The scattering parameter of the potential e^(−r²) + 20e^(−16r²) in two dimensions, |m| = 1, bounded by its Born series

In the continuum in two dimensions, H = −∇² + g v(r) (ħ = 1, mass ½), with v(r) = e^(−r²) + 20e^(−16r²). At zero energy and |m| = 1 the radial function R approaches r − a/r. How tightly do N Born terms confine a at g = −3 and g = 50, and what changes with |m| = 2?

Bounds are rounded outwards (lower ones down, upper ones up), as is the limit on the eigenvalues x, but coefficients in formulas go to the nearest. Percentages, except shares of μ, come from the printed numbers.

In the Born series a = m₀g − m₁g² + m₂g³ − …, each order inserts v and the zero-energy Green function min(r, s)/(2 max(r, s)) once more. Piecewise Taylor polynomials enclose these nested integrals in 0.4 s:

m₀ = ∫ r³ v dr/2 = 69/256 ≈ 0.2695313
m₁ ≈ 0.04349293, m₂ ≈ 0.009344243, m₃ ≈ 0.002245822, m₄ ≈ 0.0005666952, m₅ ≈ 0.0001460109, m₆ ≈ 0.00003795319

These are moments of a positive measure μ on the eigenvalues x of the Birman–Schwinger kernel K = √v (−∇²)⁻¹ √v, and a = ∫ g dμ/(1 + gx). Here Tr K = 9/16 = 0.5625 and Tr K² ≈ 0.084847, which exceeds each x², so 0 < x < 1/3.4. For g > −3.4, Jensen's inequality for dμ shows that 0.269531g/(1 + 0.161365g) is below a for repulsion and above it for attraction. For x dμ it gives a ≤ 0.269531g − 0.0434929g²/(1 + 0.214845g). For (1 − 3.4x)dμ, whose mean is (m₁ − 3.4m₂)/(m₀ − 3.4m₁) ≈ 0.0963584, it gives a ≥ 0.180932g/(1 + 0.0963584g) + 0.0885993g/(1 + 5g/17). With m₀m₂ − m₁² ≈ 0.00062693, m₀m₃ − m₁m₂ ≈ 0.00019891 and m₁m₃ − m₂² ≈ 0.000010363, the two-point Gauss rule sharpens the first formula to (0.269531g + 0.0420232g²)/(1 + 0.317277g + 0.0165290g²). Decimals are shown rounded, while these formulas, the Born sums and the bounds use unrounded ones. The tables use such rules for N moments, fixing nodes at the ends of the range as needed (Radau, Lobatto), and gaps are relative to a as found by direct integration.

At g = −3 the sector has no bound state, since 3 < 3.4:
N | Born sum | lower | upper | gap
1 | −0.8086 | −6.88 | −0.80 | 269%
2 | −1.200 | −4.14 | −1.56 | 114%
3 | −1.452 | −3.03 | −1.90 | 50%
4 | −1.634 | −2.73 | −2.185 | 24%
5 | −1.772 | −2.49 | −2.252 | 11%
6 | −1.878 | −2.316 | −2.26223 | 2.4%
7 | −1.961 | −2.2667 | −2.262798 | 0.17%
Direct integration (uncertified) gives −2.262842, so the four-term sum misses by 28% and the Gauss rule by 3.4%.

At g = 50 the series diverges, its radius being below m₀/m₁ ≈ 6.197:
N | Born sum | lower | upper | gap
1 | 13.48 | 0.85 | 13.5 | 539%
2 | −95.26 | 1.48 | 6.56 | 216%
3 | 1073 | 1.83 | 4.22 | 102%
4 | −12960 | 2.03 | 3.25 | 52%
5 | 164100 | 2.10 | 2.62 | 22%
6 | −2117000 | 2.295 | 2.57 | 12%
7 | 2.753×10⁷ | 2.302 | 2.379 | 3.3%
Direct integration (uncertified) gives 2.348, so the upper bound has 74% of the slack at N = 4.

With |m| = 2, R approaches r² − a/r²:
m₀ = ∫ r⁵ v dr/4 = 1029/4096 ≈ 0.2512207
m₁ ≈ 0.008130512, m₂ ≈ 0.0004057306, m₃ ≈ 0.00002389754
Now Tr K = 9/32 = 0.28125 and Tr K² ≈ 0.011569, so 0 < x < 1/9.2. For g > −9.2, 0.228920g/(1 + 0.0249280g) + 0.0223009g/(1 + 5g/46) ≤ a ≤ 0.251221g − 0.00813051g²/(1 + 0.0499022g). At g = −3 that is −0.8416 ≤ a ≤ −0.83972, around the integrated −0.840210, a gap of 0.22% instead of 50%. The Gauss rule (0.251221g + 0.0108377g²)/(1 + 0.0755041g + 0.000828579g²) gives a ≤ −0.840165. Numerically, the largest x is 1/11.93 instead of 1/3.823, and its share of μ 7.7% instead of 44%.